The low levels of Li₄H₄¹⁵⁺ as a piece of the honeycomb lattice

Nuclei 1–8, of charges 3, 1, 1, 3, 3, 1, 1, 3, are fixed in the xy plane at (0,1), (2,1), (3,0), (5,0), (6,1), (8,1), (9,0) and (11,0), with x in units of 0.3 and y in units of 0.3√3. An electron in ℝ³, at distances r₁, …, r₈ from them, has H = −½Δ − 3/r₁ − 1/r₂ − 1/r₃ − 3/r₄ − 3/r₅ − 1/r₆ − 1/r₇ − 3/r₈ in atomic units. Which levels lie below −10.58, and in what order?

Bounds are rounded outwards (lower ones down, upper ones up). Gaps come from the printed bounds.

The point group C₂h makes the sites within {1,8}, {2,7}, {3,6} and {4,5} equivalent. Its 4 symmetry sectors are named here by a function that belongs to each, about the centroid, (s) being the invariant one. The second level of (s) is called 2(s). One s orbital on each of the 8 sites spans 4×(s) and 4×(x), and the 24 p orbitals span 8×(s), 8×(x), 4×(z) and 4×(xz).

The table gives the distances Rᵢⱼ and, from their unrounded values, the potential of the other charges Zⱼ and ⟨H⟩ (rounded up) in each nucleus's own 1s orbital.
site | to 1 | to 2 | to 3 | to 4 | to 5 | to 6 | to 7 | to 8 | Σ Zⱼ/Rᵢⱼ | 1s energy
1 | 0 | 0.6 | 1.04 | 1.59 | 1.8 | 2.4 | 2.75 | 3.34 | 7.86 | −12.2
2 | 0.6 | 0 | 0.6 | 1.04 | 1.2 | 1.8 | 2.16 | 2.75 | 14.2 | −10.1
3 | 1.04 | 0.6 | 0 | 0.6 | 1.04 | 1.59 | 1.8 | 2.4 | 14.9 | −10.5
4 | 1.59 | 1.04 | 0.6 | 0 | 0.6 | 1.04 | 1.2 | 1.8 | 13.0 | −16.9

By Birman–Schwinger, the levels below −(4.6)²/2 are as many as the eigenvalues above 4.6 of Σ ZᵢPᵢₙ/n, where Zᵢ is site i's charge and Pᵢₙ projects on its shell n of Sturmians (hydrogen orbitals with exponent 4.6) in the inner product of −½Δ + 10.58. Past shell N, replacing 1/n by 0 can only lower that count, and by 1/(N+1) only raise it. The larger count is finite once 16/(N+1) < 4.6, from N = 3 on. Interval arithmetic gives these numbers of levels in each sector, and of states in all:
N | (s) | (x) | (z) | others | states | time
2 | ≥1 | ≥0 | ≥0 | ≥0 | ≥1 | 8 ms
3 | 1–8 | 0–7 | 0–2 | 0–2 | 1–19 | 20 ms
4 | 1–4 | 1–4 | 0–1 | 0 | 2–9 | 30 ms
6 | 2–3 | 2–3 | 0–1 | 0 | 4–7 | 0.1 s
8 | 2 | 2–3 | 1 | 0 | 5–6 | 0.3 s
10 | 2 | 3 | 1 | 0 | 6 | 1.5 s
So exactly 6 states, not counting spin, lie below −10.58.

Moving the exponent from 4.6 until a count changes encloses each level E.
level | N=4 (0.2 s) | N=6 (0.3 s) | N=10 (2.4 s) | functions | last gap/(−E)
1(s) | [−20.4, −14.7] | [−18.9, −16.9] | [−18.50, −18.25] | 880 | 1%
2(s) | [−16.7, −9.7] | [−14.2, −11.1] | [−13.21, −12.65] | 880 | 4%
1(x) | [−16.9, −11.1] | [−14.9, −12.5] | [−14.31, −14.00] | 880 | 2%
2(x) | [−16.6, −9.4] | [−14.1, −11.3] | [−13.12, −12.62] | 880 | 4%
3(x) | [−13.7, −7.4] | [−12.1, −9.3] | [−11.37, −10.77] | 880 | 6%
1(z) | [−11.9, −8.3] | [−11.04, −10.13] | [−10.899, −10.840] | 660 | 0.5%
Of 11 pairs of levels in different sectors, these columns order 2, 7 and 9. N = 10 proves 1(s) < 1(x) < (2(s), 2(x), overlapping) < (3(x), 1(z), overlapping).

The counts are also what Lehmann's method needs. If (H−λ)(H+10.58) is negative on the span of m independent trial functions of a sector, the top m of its counted levels lie above λ. With Ritz's upper bounds, even-tempered s, p, d and f Gaussians of that symmetry give
1(s) in [−18.411271, −18.411179] and 2(s) in [−13.01232, −13.01220] (428 functions, 44 s);
1(x) in [−14.206452, −14.206367], 2(x) in [−12.94472, −12.94453] and 3(x) in [−11.1767, −11.1755] (428 functions, 42 s);
1(z) in [−10.8932, −10.8882] (180 functions, 21 s).
Taking the better of each pair of bounds, 1(s) < 1(x) < 2(s) < 2(x) < 3(x) < 1(z).

The first excitation, to 1(x), costs between 4.20 and 4.21.

With all lengths times 0.5, N = 10 gives 1(s) in [−29.366, −29.275], 1(x) in [−21.77, −21.64], 2(s) in [−18.85, −18.59], 2(x) in [−17.56, −17.45], 3(x) in [−13.20, −12.89] and 1(z) in [−16.004, −15.982]. So on the way 3(x) crosses 1(z).